Sharing out the kinetic energy in H₇⁶⁺ as a piece of the diamond lattice

Nuclei 1–7, each of charge 1, are fixed at (0,2,1), (1,1,2), (1,3,0), (2,0,1), (2,2,3), (3,1,0) and (3,3,2), in units of 0.8/√3. An electron in ℝ³, at distances r₁, …, r₇ from them, has H = −½Δ − 1/r₁ − … − 1/r₇ in atomic units. How well do fragments of fewer than 7 nuclei bound its ground energy E from below?

Bounds are rounded outwards (lower ones down, upper ones up). Gaps, and the percentages of them closed, come from the printed bounds.

The point group C₃v makes the sites within {1,4,5} and {3,6,7} equivalent. The distances are
site | to 1 | to 2 | to 3 | to 4 | to 5 | to 6 | to 7
1 | 0 | 0.8 | 0.8 | 1.31 | 1.31 | 1.53 | 1.53
2 | 0.8 | 0 | 1.31 | 0.8 | 0.8 | 1.31 | 1.31
3 | 0.8 | 1.31 | 0 | 1.53 | 1.53 | 1.31 | 1.31

If H is an average of Hamiltonians with charges on fewer sites, E is at least the average of their ground energies, since H's ground state is a trial state for each of these fragments. If each fragment's weight is shared among its images under C₃v, it's enough to match the total charges 3 on {1,4,5}, 1 on {2} and 3 on {3,6,7}. Single atoms do best with charge 7 each and the weights 3/7, 1/7 and 3/7, which gives E ≥ −24.5. For more sites, a search with linear programs picks weights, and charges in steps of 0.5. Beyond pairs it skips some sets of sites, favouring the most spread out. Pairs are certified in spheroidal coordinates, larger fragments by Birman–Schwinger.

With nearest-neighbour pairs:
−½Δ − 3/r₁ − 4/r₂ (sites 0.8 apart) ≥ −12.09, weight 1/4
−½Δ − 3/r₁ − 4/r₃ (sites 0.8 apart) ≥ −12.09, weight 3/4
The charges add up: (1/4)(3) + (3/4)(3) = 3 on {1,4,5}; (1/4)(4) = 1 on {2}; (3/4)(4) = 3 on {3,6,7}. So E ≥ −(1/4)(12.09) − (3/4)(12.09) ≥ −12.09.

With all pairs:
−½Δ − 3.5/r₁ − 3.5/r₄ (sites 1.31 apart) ≥ −9.21, weight 1/7
−½Δ − 3.5/r₁ − 3.5/r₆ (sites 1.53 apart) ≥ −8.65, weight 4/7
−½Δ − 3.5/r₂ − 3.5/r₃ (sites 1.31 apart) ≥ −9.21, weight 2/7
The charges add up: (1/7)(7) + (4/7)(3.5) = 3 on {1,4,5}; (2/7)(3.5) = 1 on {2}; (4/7)(3.5) + (2/7)(3.5) = 3 on {3,6,7}. So E ≥ −(1/7)(9.21) − (4/7)(8.65) − (2/7)(9.21) ≥ −8.89.

With triples:
−½Δ − 2/r₁ − 2/r₄ − 2/r₅ (sites 1.31, 1.31, 1.31 apart) ≥ −5.80, weight 1/30
−½Δ − 2/r₁ − 2/r₄ − 2/r₇ (sites 1.31, 1.53, 1.53 apart) ≥ −5.43, weight 1/30
−½Δ − 2.5/r₁ − 2.5/r₄ − 2.5/r₇ ≥ −7.35, weight 8/15
−½Δ − 2.5/r₂ − 2/r₃ − 2/r₆ (sites 1.31, 1.31, 1.31 apart) ≥ −6.60, weight 2/5
The charges add up: (1/30)(6) + (1/30)(4) + (8/15)(5) = 3 on {1,4,5}; (2/5)(2.5) = 1 on {2}; (1/30)(2) + (8/15)(2.5) + (2/5)(4) = 3 on {3,6,7}. So E ≥ −(1/30)(5.80) − (1/30)(5.43) − (8/15)(7.35) − (2/5)(6.60) ≥ −6.94.

With quadruples:
−½Δ − 1.5/r₁ − 1.5/r₂ − 2/r₆ − 2/r₇ (sites 0.8, 1.53, 1.53, 1.31, 1.31, 1.31 apart) ≥ −6.57, weight 2/7
−½Δ − 1.5/r₁ − 2/r₂ − 2/r₆ − 2/r₇ ≥ −7.34, weight 1/7
−½Δ − 1.5/r₁ − 1.5/r₃ − 2/r₄ − 2/r₅ (sites 0.8, 1.31, 1.31, 1.53, 1.53, 1.31 apart) ≥ −6.57, weight 3/7
−½Δ − 2/r₂ − 1.5/r₃ − 1.5/r₆ − 1.5/r₇ (sites 1.31, 1.31, 1.31, 1.31, 1.31, 1.31 apart) ≥ −6.00, weight 1/7
The charges add up: (2/7)(1.5) + (1/7)(1.5) + (3/7)(5.5) = 3 on {1,4,5}; (2/7)(1.5) + (1/7)(2) + (1/7)(2) = 1 on {2}; (2/7)(4) + (1/7)(4) + (3/7)(1.5) + (1/7)(4.5) = 3 on {3,6,7}. So E ≥ −(2/7)(6.57) − (1/7)(7.34) − (3/7)(6.57) − (1/7)(6.00) ≥ −6.60.

All 7 nuclei together, with 13 Sturmian shells each, give −6.3298 ≤ E ≤ −6.3272 in 2.0 s. Gaps are measured from −6.3272.
fragments | site sets tried | lower | gap/(−E) | previous gap closed | added time
atoms | 3 | −24.5 | 287% | – | –
nearest-neighbour pairs | 2 | −12.09 | 91% | 68% | 0.3 s
all pairs | 6 | −8.89 | 41% | 56% | 0.3 s
triples | 8 | −6.94 | 9.7% | 76% | 11 s
quadruples | 6 | −6.60 | 4.3% | 55% | 17 s

By weight, the chosen pairs are 1.44 apart, against 1.23 over all 21 pairs. Searching again without one pair and its equivalents takes −8.89 to −9.54 for {2,3}, −9.21 for {1,6} and −9.15 for {1,4}. The pair bound lets each fragment choose its own state, with these uncertified moments:
state | ⟨−½Δ⟩ | ⟨1/r⟩ at 1,4,5 | ⟨1/r⟩ at 2 | ⟨1/r⟩ at 3,6,7
{1,4}, charges 3.5, 3.5 | 5.35 | 2.08 | – | –
{1,6}, charges 3.5, 3.5 | 5.48 | 2.02 | – | 2.02
{2,3}, charges 3.5, 3.5 | 5.35 | – | 2.08 | 2.08
all 7 | 1.6 | 1.17 | 1.48 | 0.991
On average they pay 5.42 of kinetic energy for 14.3 of attraction, where the real state pays 1.6 for 7.9.

The nuclei repel by at least 18.30, so the −12.09 from nearest-neighbour pairs, unlike the atoms' bound, puts this geometry above −0.5, the energy of hydrogen and 6 distant bare nuclei.